The best order of 9 unequal screened charges in a linear harmonic trap

9 classical particles move on the x axis: 7 of kind A (charge q = 1, trap energy 0.5x² − 0.2x) and 2 of kind B (charge q = 3, trap energy 1.5x² + 0.3x). A pair at distance r adds qq′ exp(−r)/r. Find the order in the ground state, and enclose its energy E₀.

Bounds, including the cost of other orders, are rounded outwards (lower ones down, upper ones up), and the closest rival's energy down and its slack up. Percentages come from the printed bounds.

In a fixed order each pair energy is convex in x′ − x, so it lies above its tangent at trial positions, a constant force qq′ e⁻ʳ(1 + r)/r². The particles then decouple. With G the net force on one from the others and the linear term, minimizing kx²/2 − Gx, where k = q, gives E ≥ E_trial − Σ (kx − G)²/(2k) for that whole order. Take ABBAAAAAA at −2.49, −1.51, −0.45, 0.27, 0.75, 1.23, 1.73, 2.28, 2.94. For each later particle, a row gives the distance, the pair energy and the force on that particle.
A₁ | 0.98, 1.1489, 2.321 | 2.04, 0.1912, 0.285 | 2.76, 0.0229, 0.031 | 3.24, 0.0121, 0.016 | 3.72, 0.0065, 0.008 | 4.22, 0.0035, 0.004 | 4.77, 0.0018, 0.002 | 5.43, 0.0008, 0.001
B₂ | 1.06, 2.9416, 5.717 | 1.78, 0.2842, 0.444 | 2.26, 0.1385, 0.2 | 2.74, 0.0707, 0.096 | 3.24, 0.0363, 0.047 | 3.79, 0.0179, 0.023 | 4.45, 0.0079, 0.01
B₃ | 0.72, 2.0281, 4.845 | 1.2, 0.753, 1.38 | 1.68, 0.3328, 0.531 | 2.18, 0.1556, 0.227 | 2.73, 0.0717, 0.098 | 3.39, 0.0298, 0.039
A₄ | 0.48, 1.2891, 3.975 | 0.96, 0.3988, 0.814 | 1.46, 0.1591, 0.268 | 2.01, 0.0667, 0.1 | 2.67, 0.0259, 0.036
A₅ | 0.48, 1.2891, 3.975 | 0.98, 0.383, 0.774 | 1.53, 0.1415, 0.234 | 2.19, 0.0511, 0.074
A₆ | 0.5, 1.2131, 3.639 | 1.05, 0.3333, 0.651 | 1.71, 0.1058, 0.168
A₇ | 0.55, 1.049, 2.956 | 1.21, 0.2464, 0.45
A₈ | 0.66, 0.7831, 1.97
particle | G | kx | slack
A₁ | −2.468 | −2.49 | 0.000242
B₂ | −4.516 | −4.53 | 3.27×10⁻⁵
B₃ | −1.418 | −1.35 | 0.000771
A₄ | 0.327 | 0.27 | 0.00162
A₅ | 0.714 | 0.75 | 0.000648
A₆ | 1.166 | 1.23 | 0.00205
A₇ | 1.753 | 1.73 | 0.000265
A₈ | 2.294 | 2.28 | 9.80×10⁻⁵
A₉ | 2.948 | 2.94 | 3.20×10⁻⁵
The rows' pair energies sum to 1.3877 + 3.4971 + 3.371 + 1.9396 + 1.8647 + 1.6522 + 1.2954 + 0.7831, and the trap adds 14.3856. The minimum for ABBAAAAAA is therefore in [30.1706, 30.1764].

trial for ABBAAAAAA | lower | upper | gap/E₀
equal spacing 0.7 from −2.3, matched to the equilibrium | −20 | 35 | 182%
equilibrium rounded to 0.1 | 20.9 | 30.4 | 31%
equilibrium rounded to 0.01 | 30.1706 | 30.1764 | 0.019%
equilibrium rounded to 0.001 | 30.17555 | 30.17614 | 0.0020%

The closest rival, AABBAAAAA, taken at −2.576, −1.901, −1.073, −0.055, 0.675, 1.171, 1.68, 2.236, 2.901, has the unbalanced forces 0.001, 0.005, −0.009, −0.013, 0.024, −0.022, 0.011, 0.003, −0.002, so it can't go below its energy less its slack, 30.297 − 0.001 = 30.296. Certifying all 36 orders at their equilibria, in interval arithmetic, took 0.1 s. The table has the lowest 14 and the highest two.
rank | order | spacings | E, at least
1 | ABBAAAAAA | 0.98, 1.06, 0.72, 0.48, 0.48, 0.50, 0.55, 0.66 | 30.17612
2 | AABBAAAAA | 0.68, 0.83, 1.02, 0.73, 0.50, 0.51, 0.56, 0.66 | 30.297
3 | ABABAAAAA | 0.97, 0.78, 0.73, 0.72, 0.49, 0.51, 0.55, 0.66 | 30.312
4 | BBAAAAAAA | 1.13, 0.72, 0.47, 0.46, 0.47, 0.50, 0.55, 0.66 | 30.445
5 | BABAAAAAA | 0.83, 0.75, 0.71, 0.48, 0.48, 0.50, 0.55, 0.66 | 30.456
6 | AABABAAAA | 0.67, 0.82, 0.74, 0.72, 0.75, 0.52, 0.56, 0.67 | 30.562
7 | ABAABAAAA | 0.97, 0.76, 0.49, 0.70, 0.74, 0.52, 0.56, 0.67 | 30.676
8 | BAABAAAAA | 0.81, 0.51, 0.71, 0.72, 0.49, 0.51, 0.55, 0.66 | 30.687
9 | AAABBAAAA | 0.66, 0.56, 0.75, 1.00, 0.75, 0.53, 0.56, 0.67 | 30.731
10 | AABAABAAA | 0.67, 0.82, 0.73, 0.48, 0.70, 0.79, 0.58, 0.68 | 31.071
11 | BAAABAAAA | 0.80, 0.49, 0.47, 0.69, 0.74, 0.52, 0.56, 0.67 | 31.083
12 | AAABABAAA | 0.66, 0.56, 0.75, 0.73, 0.72, 0.79, 0.58, 0.68 | 31.139
13 | ABAAABAAA | 0.97, 0.75, 0.48, 0.46, 0.69, 0.78, 0.58, 0.67 | 31.21
14 | AAAABBAAA | 0.65, 0.54, 0.50, 0.71, 0.99, 0.80, 0.58, 0.68 | 31.45
35 | AAAAAABAB | 0.64, 0.53, 0.48, 0.46, 0.45, 0.67, 0.75, 0.79 | 34.96
36 | AAAAAAABB | 0.64, 0.53, 0.48, 0.46, 0.44, 0.45, 0.67, 1.08 | 35.65
The first equilibrium's energy is at most 30.17613. So 30.17612 ≤ E₀ ≤ 30.17613, and the ground state is ABBAAAAAA. Any other order costs at least 0.12 more, about 0.40% of E₀.